Spectral gap of a quantum graph with twelve vertices and 13 wires

The wires are AB of length 1; AC, AG, BD, BH, CE, CI, DF, DG, EF, EJ, FK, GL of length 2. The Hamiltonian is −d²/dx², with ψ continuous and outgoing slopes that add up to zero at each vertex, so λ₁ = 0. Bound the gap λ₂. Does an extra wire raise it or lower it?

Bounds are rounded outwards (lower ones down, upper ones up). Percentages and ratios come from the printed bounds.

Cutting BH, CI, EJ, FK or GL disconnects the graph, so rearrangement compares it only with an interval of the same length 25 (Nicaise): λ₂ ≥ π²/625 ≥ 0.0157.

From above, take ψ linear on each wire, with A = −3, B = −4, C = 3, D = −3, E = 6, F = 3, G = −5, H = −5, I = 4, J = 8, K = 4, L = −7.

wire | ℓ | ∫ψ′² | ∫ψ | ∫ψ²
AB | 1 | 1 | −7/2 | 37/3
AC | 2 | 18 | 0 | 6
AG | 2 | 2 | −8 | 98/3
BD | 2 | 1/2 | −7 | 74/3
BH | 2 | 1/2 | −9 | 122/3
CE | 2 | 9/2 | 9 | 42
CI | 2 | 1/2 | 7 | 74/3
DF | 2 | 18 | 0 | 6
DG | 2 | 2 | −8 | 98/3
EF | 2 | 9/2 | 9 | 42
EJ | 2 | 2 | 14 | 296/3
FK | 2 | 1/2 | 7 | 74/3
GL | 2 | 2 | −12 | 218/3
all | 25 | 56 | −3/2 | 1379/3

With its mean removed, λ₂ ≤ 56/(1379/3 − (−3/2)²/25) = 16800/137873 ≤ 0.1219.

On all such functions, ∫ψ′² − 0.12∫ψ² has the diagonal (1.8, 1.8, 1.26, 1.26, 1.26, 1.26, 1.26, 0.42, 0.42, 0.42, 0.42, 0.42) and the off-diagonals −1.02 for ℓ = 1 and −0.54 for ℓ = 2. Of its pivots 1.80, 1.22, 1.02, 1.00, 0.969, 0.624, 0.058, −4.53, 0.277, 0.176, 0.199, 0.0065, one is negative, so these functions' gap exceeds 0.12. The rest of a general ψ vanishes at the vertices, adds its energy without a cross term, and costs at least π²/4. By Cauchy–Schwarz, 1/λ₂ ≤ 1/0.12 + 4/π², so λ₂ ≥ 0.1144. Dividing the wires into equal elements, the same two arguments give:

length | nodes | lower | upper | width/upper | time
1 | 24 | 0.1159 | 0.1174 | 1.3% | 2 ms
1/2 | 49 | 0.11612 | 0.11647 | 0.30% | 3 ms
1/4 | 99 | 0.116172 | 0.116258 | 0.074% | 7 ms
1/8 | 199 | 0.116183 | 0.116205 | 0.019% | 20 ms

On a wire of length ℓ, a solution of energy k² is fixed by its end values, which allows an exact count. The number of levels below k² is Σ⌊kℓ/π⌋ plus the number of negative Gaussian pivots of the vertex matrix with diagonal Σ cot kℓ and off-diagonals −1/sin kℓ.

Here every kℓ is below π, so only the pivots count.

k | pivots, A to L | count
0.34086 | 5.28, 3.59, 3.00, 2.94, 2.84, 1.82, 0.146, −15.7, 0.808, 0.511, 0.579, 5.8×10⁻⁵ | 1
0.34087 | 5.28, 3.59, 3.00, 2.94, 2.84, 1.82, 0.145, −15.7, 0.807, 0.510, 0.579, −0.00016 | 2

The count alone gives 0.1161855 ≤ λ₂ ≤ 0.1161924, and its lower bound is 7.4 times the first one.

An extra wire adds both a connection and some length. The same count is repeated for four of the 66 pairs of vertices, starting where the trial ψ differs most.

added | ℓ | trial ψ at its vertices | new λ₂ ≥ | new λ₂ ≤ | change of midpoint
JL | 1 | 8, −7 | 0.17394 | 0.17395 | +50%
JL | 3 | 8, −7 | 0.15432 | 0.15433 | +33%
JL | 8 | 8, −7 | 0.077977 | 0.077978 | −33%
HI | 1 | −5, 4 | 0.13156 | 0.13157 | +13%
HI | 3 | −5, 4 | 0.12376 | 0.12377 | +6.5%
HI | 8 | −5, 4 | 0.071993 | 0.071994 | −38%
CJ | 1 | 3, 8 | 0.11767 | 0.11768 | +1.3%
CJ | 3 | 3, 8 | 0.10273 | 0.10274 | −12%
CJ | 8 | 3, 8 | 0.068227 | 0.068228 | −41%
AB | 1 | −3, −4 | 0.11443 | 0.11444 | −1.5%
AB | 3 | −3, −4 | 0.10786 | 0.10787 | −7.2%
AB | 8 | −3, −4 | 0.084989 | 0.084990 | −27%

Among these, the largest rise is 50%, for JL of length 1, and the largest fall is 41%, for CJ of length 8.